Local energies for the Bose–Hubbard model on a ring of seven sites

The bonds ⟨ij⟩ are 1–2, 1–7, 2–3, 3–4, 4–5, 5–6, 6–7. N bosons have H = −Σ t(bᵢ†bⱼ + bⱼ†bᵢ) + Σ U nᵢ(nᵢ − 1)/2. Enclose the lowest eigenvalue E₀ for
  (a) N = 3; t = 3; U = 4
  (b) N = 3; t = 1; U = 12
  (c) N = 3; t = 1; U = 4

Bounds are rounded outwards (lower ones down, upper ones up). Percentages come from the rounded numbers as printed.

(a) Use the symmetric wavefunction ψ of the N positions, labelled by the sites' occupations. A hop from a site with n bosons then carries a factor n. No off-diagonal element is positive, so by Perron–Frobenius some ground state is nonnegative and has every symmetry. Up to the site permutations (1 2 3 4 5 6 7) and (1 2)(3 7)(4 6), the amplitudes (with their weights) are ψ₁ on 3000000 (7), ψ₂ on 2100000 (42), ψ₃ on 2010000 (42), ψ₄ on 2001000 (42), ψ₅ on 1110000 (42), ψ₆ on 1101000 (84), ψ₇ on 1100100 (42), ψ₈ on 1010100 (42). The weight w counts the configurations that share an amplitude, times N!/Π nᵢ!. H is symmetric for the squared norm Σ wψ², and ⟨H⟩ = Σ wψ(Hψ)/Σ wψ². On the amplitudes, H acts as
  (Hψ)₁ = 12ψ₁ − 18ψ₂
  (Hψ)₂ = −3ψ₁ − 2ψ₂ − 3ψ₃ − 6ψ₅
  (Hψ)₃ = −3ψ₂ + 4ψ₃ − 3ψ₄ − 6ψ₅ − 6ψ₆
  (Hψ)₄ = −3ψ₃ + ψ₄ − 6ψ₆ − 6ψ₇
  (Hψ)₅ = −6ψ₂ − 6ψ₃ − 6ψ₆
  (Hψ)₆ = −3ψ₃ − 3ψ₄ − 3ψ₅ − 3ψ₆ − 3ψ₇ − 3ψ₈
  (Hψ)₇ = −6ψ₄ − 6ψ₆ − 6ψ₈
  (Hψ)₈ = −6ψ₆ − 6ψ₇ − 6ψ₈
The row sums are −6, −14, −14, −14, −18, −18, −18, −18, so E₀ ≥ −18 (Gershgorin).

For any positive ψ, the lowest level is a weighted average of the entry-by-entry ratios Hψ/ψ, as the overlap of ψ with that nonnegative ground state shows. So the least ratio is a lower bound (Barta), while ⟨H⟩ is an upper bound. ψ = (4, 6, 8, 9, 9, 11, 12, 13) gives Hψ = (−60, −102, −133, −153, −150, −186, −198, −216), with ratios of about −15, −17, −16.625, −17, −16.67, −16.91, −16.5, −16.62. The least gives E₀ ≥ −17, and ⟨H⟩ = (−1680 − 25704 − 44688 − 57834 − 56700 − 171864 − 99792 − 117936)/(112 + 1512 + 2688 + 3402 + 3402 + 10164 + 6048 + 7098) ≤ −16.7372.

ψ = (28, 44, 57, 64, 64, 78, 83, 90) gives Hψ = (−456, −727, −948, −1073, −1074, −1308, −1392, −1506), with ratios of about −16.29, −16.52, −16.63, −16.77, −16.78, −16.77, −16.77, −16.73. The least gives E₀ ≥ −537/32 ≥ −16.7813, and ⟨H⟩ = (−89376 − 1343496 − 2269512 − 2884224 − 2886912 − 8570016 − 4852512 − 5692680)/(5488 + 81312 + 136458 + 172032 + 172032 + 511056 + 289338 + 340200) ≤ −16.7389.

Hence −16.7813 ≤ E₀ ≤ −16.7389, a gap of 0.25% of the trial energy's depth below the best unsymmetrized configuration (at 0). Numerically (uncertified) E₀ ≈ −16.7394, so the lower bound has 99% of the slack.

(b) Now
  (Hψ)₁ = 36ψ₁ − 6ψ₂
  (Hψ)₂ = −ψ₁ + 10ψ₂ − ψ₃ − 2ψ₅
  (Hψ)₃ = −ψ₂ + 12ψ₃ − ψ₄ − 2ψ₅ − 2ψ₆
  (Hψ)₄ = −ψ₃ + 11ψ₄ − 2ψ₆ − 2ψ₇
  (Hψ)₅ = −2ψ₂ − 2ψ₃ − 2ψ₆
  (Hψ)₆ = −ψ₃ − ψ₄ − ψ₅ − ψ₆ − ψ₇ − ψ₈
  (Hψ)₇ = −2ψ₄ − 2ψ₆ − 2ψ₈
  (Hψ)₈ = −2ψ₆ − 2ψ₇ − 2ψ₈
The row sums are 30, 6, 6, 6, −6, −6, −6, −6, so E₀ ≥ −6.

ψ = (1, 1, 1, 2, 3, 4, 5, 6) gives Hψ = (30, 2, −5, 3, −12, −21, −24, −30), with ratios 30, 2, −5, 1.5, −4, −5.25, −4.8, −5. The least gives E₀ ≥ −21/4 = −5.25, and ⟨H⟩ = (210 + 84 − 210 + 252 − 1512 − 7056 − 5040 − 7560)/(7 + 42 + 42 + 168 + 378 + 1344 + 1050 + 1512) = −2976/649 ≤ −4.5855.

ψ = (1, 1, 2, 3, 5, 9, 11, 14) gives Hψ = (30, −3, −8, −9, −24, −44, −52, −68), with ratios of about 30, −3, −4, −3, −4.8, −4.89, −4.73, −4.86. The least gives E₀ ≥ −44/9 ≥ −4.8889, and ⟨H⟩ = (210 − 126 − 672 − 1134 − 5040 − 33264 − 24024 − 39984)/(7 + 42 + 168 + 378 + 1050 + 6804 + 5082 + 8232) ≤ −4.7803.

Hence −4.8889 ≤ E₀ ≤ −4.7803, a gap of 2.3% of the trial energy's depth below the best unsymmetrized configuration (at 0). Numerically E₀ ≈ −4.7960, so the lower bound has 86% of the slack.

(c) Now
  (Hψ)₁ = 12ψ₁ − 6ψ₂
  (Hψ)₂ = −ψ₁ + 2ψ₂ − ψ₃ − 2ψ₅
  (Hψ)₃ = −ψ₂ + 4ψ₃ − ψ₄ − 2ψ₅ − 2ψ₆
  (Hψ)₄ = −ψ₃ + 3ψ₄ − 2ψ₆ − 2ψ₇
  (Hψ)₅ = −2ψ₂ − 2ψ₃ − 2ψ₆
  (Hψ)₆ = −ψ₃ − ψ₄ − ψ₅ − ψ₆ − ψ₇ − ψ₈
  (Hψ)₇ = −2ψ₄ − 2ψ₆ − 2ψ₈
  (Hψ)₈ = −2ψ₆ − 2ψ₇ − 2ψ₈
The row sums are 6, −2, −2, −2, −6, −6, −6, −6, so E₀ ≥ −6.

ψ = (1, 2, 2, 3, 3, 4, 5, 5) gives Hψ = (0, −5, −11, −11, −16, −22, −24, −28), with ratios of about 0, −2.5, −5.5, −3.67, −5.33, −5.5, −4.8, −5.6. The least gives E₀ ≥ −28/5 = −5.6, and ⟨H⟩ = (−420 − 924 − 1386 − 2016 − 7392 − 5040 − 5880)/(7 + 168 + 168 + 378 + 378 + 1344 + 1050 + 1050) = −3294/649 ≤ −5.0755.

ψ = (2, 4, 7, 9, 10, 15, 17, 20) gives Hψ = (0, −21, −35, −44, −52, −78, −88, −104), with ratios of about 0, −5.25, −5, −4.89, −5.2, −5.2, −5.18, −5.2. The least gives E₀ ≥ −21/4 = −5.25, and ⟨H⟩ = (−3528 − 10290 − 16632 − 21840 − 98280 − 62832 − 87360)/(28 + 672 + 2058 + 3402 + 4200 + 18900 + 12138 + 16800) ≤ −5.1679.

Hence −5.25 ≤ E₀ ≤ −5.1679, a gap of 1.6% of the trial energy's depth below the best unsymmetrized configuration (at 0). Numerically E₀ ≈ −5.1695, so the lower bound has 98% of the slack.